Is there a gap in a qutrit chain with the move 02 ↔ 11?

Each site of an infinite chain has the states |0⟩, |1⟩, |2⟩, and H = Σhᵢ, where hᵢ acts on 2 consecutive sites as P₁ + P₂, with orthogonal projectors on
P₁: |02⟩ + |11⟩
P₂: the span of |12⟩, |20⟩, |22⟩
Bound Δ, the infimum of the positive spectrum over all finite defects and domain walls between zero-energy states.

All bounds are rounded outwards (lower ones down, upper ones up). The percentage width comes from the printed bounds, as does the percentage after “at least”, which is rounded down.

The moves conserve the count N(1) + 2N(2). Up to period 3, the repeating patterns on which no term acts are 0, 01 and 001.

Upper bounds. H maps a finite defect in such patterns only to other shapes and positions of it, and any positive level among these is at least Δ. A search of thousands of defects for low levels gave these examples:
- …000 22 000… and …000 112 000… form a closed class, which stays in place. On it 2H = [[5,1], [1,5]]. Here the lowest level is 2.
- …000 2 000… and …000 11 000… form a closed class, which stays in place. On it 2H = [[3,1], [1,1]]. Here the lowest level is (2 − √2)/2 ≤ 0.2929.
- …000 21 000…, …000 111 000… and …000 102 000… form a closed class, which stays in place. On it 2H = [[1,1,0], [1,2,1], [0,1,3]]. Here the lowest level is (2 − √3)/2 ≤ 0.133975.

On 3 sites, h₁+h₂ splits the strings on which it acts into connected classes:
002 011: [[1,1], [1,1]]/2, eigenvalues 0, 1
012 (and 5 more with this spectrum): 1
020 110 (and 1 more with this spectrum): [[3,1], [1,1]]/2, characteristic polynomial 2x² − 4x + 1, eigenvalues (2 − √2)/2, (2 + √2)/2
021 102 111: [[1,0,1], [0,1,1], [1,1,2]]/2, eigenvalues 0, 1/2, 3/2
022 112: [[3,1], [1,3]]/2, eigenvalues 1, 2
120 (and 3 more with this spectrum): 2

A short certificate, checked exactly, is M = 0.348{h₁,h₂} + 0.538{h₂,h₃} + 0.114{h₃,h₄} + 0.68{h₁,h₃} + 0.32{h₂,h₄} + {h₁,h₄} + ΣᵢΣ_P aᵢ(P) Pᵢ ≥ 0, where h = ΣP:
projector | a₁, a₂, a₃, a₄ | 1 − Σa
P₁ | 0.19, 0.451, 0.23, 0.043 | 0.086
P₂ | 0.001, 0.32, 0.497, 0.096 | 0.086
The anticommutators have total weight 1 at each distance up to 3, as in H², and farther terms commute and have products ≥ 0. So the translates of M add up to at most H² − 0.086H, and Δ ≥ 0.086.

Lower bounds. Let εₘ be the least nonzero level of m consecutive terms with open ends. Terms more than 1 apart commute, so their products are ≥ 0, and ‖h‖ ≤ 1. Squaring the block and adding its translates, as Knabe did, then gives Δ ≥ (mεₘ − 1)/(m − 1), which no length below makes positive. More flexibly, a semidefinite program makes Σᵢⱼhᵢhⱼ/(m − |i − j|) − γΣhᵢ/m + Y⊗1 − 1⊗Y ≥ 0 on the block, where Y acts on the excited states of m − 1 terms, within each class of strings that they connect. Over all translates Y cancels and only distant products are missing, so H² ≥ γH and Δ ≥ γ.
m | largest matrix | εₘ ≥ | in the class of | unknowns in Y | γ | seconds
2 | 3 | 0.2928 | 020 | 4 | fails (≈ −0.41) | 0.02
3 | 5 | 0.0974 | 0202 | 23 | fails (≈ −0.23) | 0.04
4 | 8 | 0.0974 | 00202 | 100 | 0.133974 | 0.5
5 | 13 | 0.0974 | 000202 | – | not run | 0.1
6 | 21 | 0.0974 | 0000202 | – | not run | 0.3

What mattered at m = 4. Each version of that inequality is limited by a worst block state (uncertified), whose products at distance 0, 1, … add up to about the best γ, in units of its energy. With Y = 0 it has ≈0, 24.4, 51.2, 24.4% of its energy on successive terms, whereas Y forces equal shares.
version | % of its energy in the leading parts of h | products by distance | γ
Y = 0 | P₁: 59, P₂: 41 | 1.000, −1.220, 0.031, ≈0 | none
no products beyond distance 1 | P₁: 63, P₂: 37 | 1.000, −1.245 | none
full | P₁: 67, P₂: 33 | 1.000, −0.866, ≈0, ≈0 | 0.133974

So 0.133974 ≤ Δ ≤ 0.133975, a width of under 0.001% of the upper bound. The level ε₆ ≤ 0.0975, with ≈0, ≈0, ≈0, 24, 52, 24% of its energy on successive terms (averaged over its degenerate states), lies at least 27% below Δ: the ends put it inside the bulk gap.